Temple's inequality for a quadratic-plus-quartic potential in three dimensions

(a) A particle in three dimensions has H = −∇² + V with V = r⁴/20 + r² (ħ²/2m = 1). E₀ is its lowest energy with angular momentum ℓ = 1. Enclose E₀ from the mean and variance of H in simple states, with a proved bound on the next level.
(b) As in (a), with V = r⁴/10 + r².

Bounds are rounded outwards (lower ones down, upper ones up), and energy variances are rounded up. Gaps and percentages come from the rounded numbers as printed.

(a) Writing ψ = rYf(r), with Y a spherical harmonic, makes f a radial function in 5 dimensions, with ∇²f = f″ + 4f′/r and weight r⁴.

Let E₁ be the next level in this sector. The harmonic potential V₀ = 25r²/16 has levels eₙ = (5/4)(4n + 5). Since
  V − V₀ + 13/8 = r⁴/20 − 9r²/16 + 13/8 = (1/20)(r² − 45/8)² + 11/256 ≥ 0
min–max gives E₁ ≥ 45/4 − 13/8 = 77/8.

If E₁ ≥ ρ, then (H − E₀)(H − ρ) ≥ 0, so a state of mean energy η < ρ and variance σ² gives Temple's bounds η − σ²/(ρ − η) ≤ E₀ ≤ η. Take ρ = 77/8.

For f = φ = e^(−7r²/12), (H − 35/6)f = (r⁴/20 − 13r²/36)φ. Averaging over the normalized φ², ⟨rⁿ⁺²⟩/⟨rⁿ⟩ = 3(n + 5)/7, so ⟨r²⟩ = 15/7, ⟨r⁴⟩ = 45/7, ⟨r⁶⟩ = 1215/49 and ⟨r⁸⟩ = 40095/343. Then
  (f, (H − 35/6)f) = ⟨r⁴/20 − 13r²/36⟩ = 9/28 − 65/84 = −19/42
  ‖(H − 35/6)f‖² = ⟨r⁸/400 − 13r⁶/360 + 169r⁴/1296⟩ = 8019/27440 − 351/392 + 845/1008 = 29033/123480
so η = 35/6 − 19/42 = 113/21 and σ² = 29033/123480 − (19/42)² < 0.0305. Thus E₀ ≥ 113/21 − 0.0305/(77/8 − 113/21) > 5.3737.

So 5.3737 ≤ E₀ ≤ 5.3810, a gap of 0.14% of the height above the bottom of the well. Numerically (uncertified) E₀ ≈ 5.37704. On the same scale the lower bound misses it by 0.062%, and the upper by 0.074%. With the numerical E₁ ≈ 10.18 for ρ, this state would give about 5.37460 (uncertified).

(b) The harmonic potential V₀ = 16r²/9 has levels eₙ = (4/3)(4n + 5). Since
  V − V₀ + 14/9 = r⁴/10 − 7r²/9 + 14/9 = (7/72)(r² − 4)² + r⁴/360 ≥ 0
min–max gives E₁ ≥ 12 − 14/9 = 94/9.

Take ρ = 94/9.

For f = φ = e^(−5r²/8), (H − 25/4)f = (r⁴/10 − 9r²/16)φ. Averaging over the normalized φ², ⟨rⁿ⁺²⟩/⟨rⁿ⟩ = 2(n + 5)/5, so ⟨r²⟩ = 2, ⟨r⁴⟩ = 28/5, ⟨r⁶⟩ = 504/25 and ⟨r⁸⟩ = 11088/125. Then
  (f, (H − 25/4)f) = ⟨r⁴/10 − 9r²/16⟩ = 14/25 − 9/8 = −113/200
  ‖(H − 25/4)f‖² = ⟨r⁸/100 − 9r⁶/80 + 81r⁴/256⟩ = 2772/3125 − 567/250 + 567/320 = 78183/200000
so η = 25/4 − 113/200 = 1137/200 and σ² = 78183/200000 − (113/200)² < 0.0717. Thus E₀ ≥ 1137/200 − 0.0717/(94/9 − 1137/200) > 5.66993.

For f = (1 + r²/5)φ with φ = e^(−3r²/4), (H − 6)f = (r⁶/50 − 3r⁴/20 + r²/4 − 1/2)φ. Averaging over the normalized φ², ⟨rⁿ⁺²⟩/⟨rⁿ⟩ = (n + 5)/3, so ⟨r²⟩ = 5/3, ⟨r⁴⟩ = 35/9, ⟨r⁶⟩ = 35/3, ⟨r⁸⟩ = 385/9, ⟨r¹⁰⟩ = 5005/27 and ⟨r¹²⟩ = 25025/27. Then
  ‖f‖² = ⟨r⁴/25 + 2r²/5 + 1⟩ = 7/45 + 2/3 + 1 = 82/45
  (f, (H − 6)f) = ⟨r⁸/250 − r⁶/100 − r⁴/10 + 3r²/20 − 1/2⟩ = 77/450 − 7/60 − 7/18 + 1/4 − 1/2 = −263/450
  ‖(H − 6)f‖² = ⟨r¹²/2500 − 3r¹⁰/500 + 13r⁸/400 − 19r⁶/200 + 17r⁴/80 − r²/4 + 1/4⟩ = 1001/2700 − 1001/900 + 1001/720 − 133/120 + 119/144 − 5/12 + 1/4 = 1081/5400
so η = 6 + (−263/450)/(82/45) = 4657/820 and σ² = (1081/5400)/(82/45) − (263/820)² < 0.00699. Thus E₀ ≥ 4657/820 − 0.00699/(94/9 − 4657/820) > 5.67780.

So 5.67780 ≤ E₀ ≤ 5.67927, a gap of 0.026% of the height above the bottom of the well. Numerically (uncertified) E₀ ≈ 5.678683. On the same scale the lower bounds 5.66993 and 5.67780 miss it by 0.15% and 0.016%, and the upper bounds 5.68500 and 5.67927 by 0.11% and 0.010%. With the numerical E₁ ≈ 11.04 for ρ, the last state would give about 5.677964 (uncertified).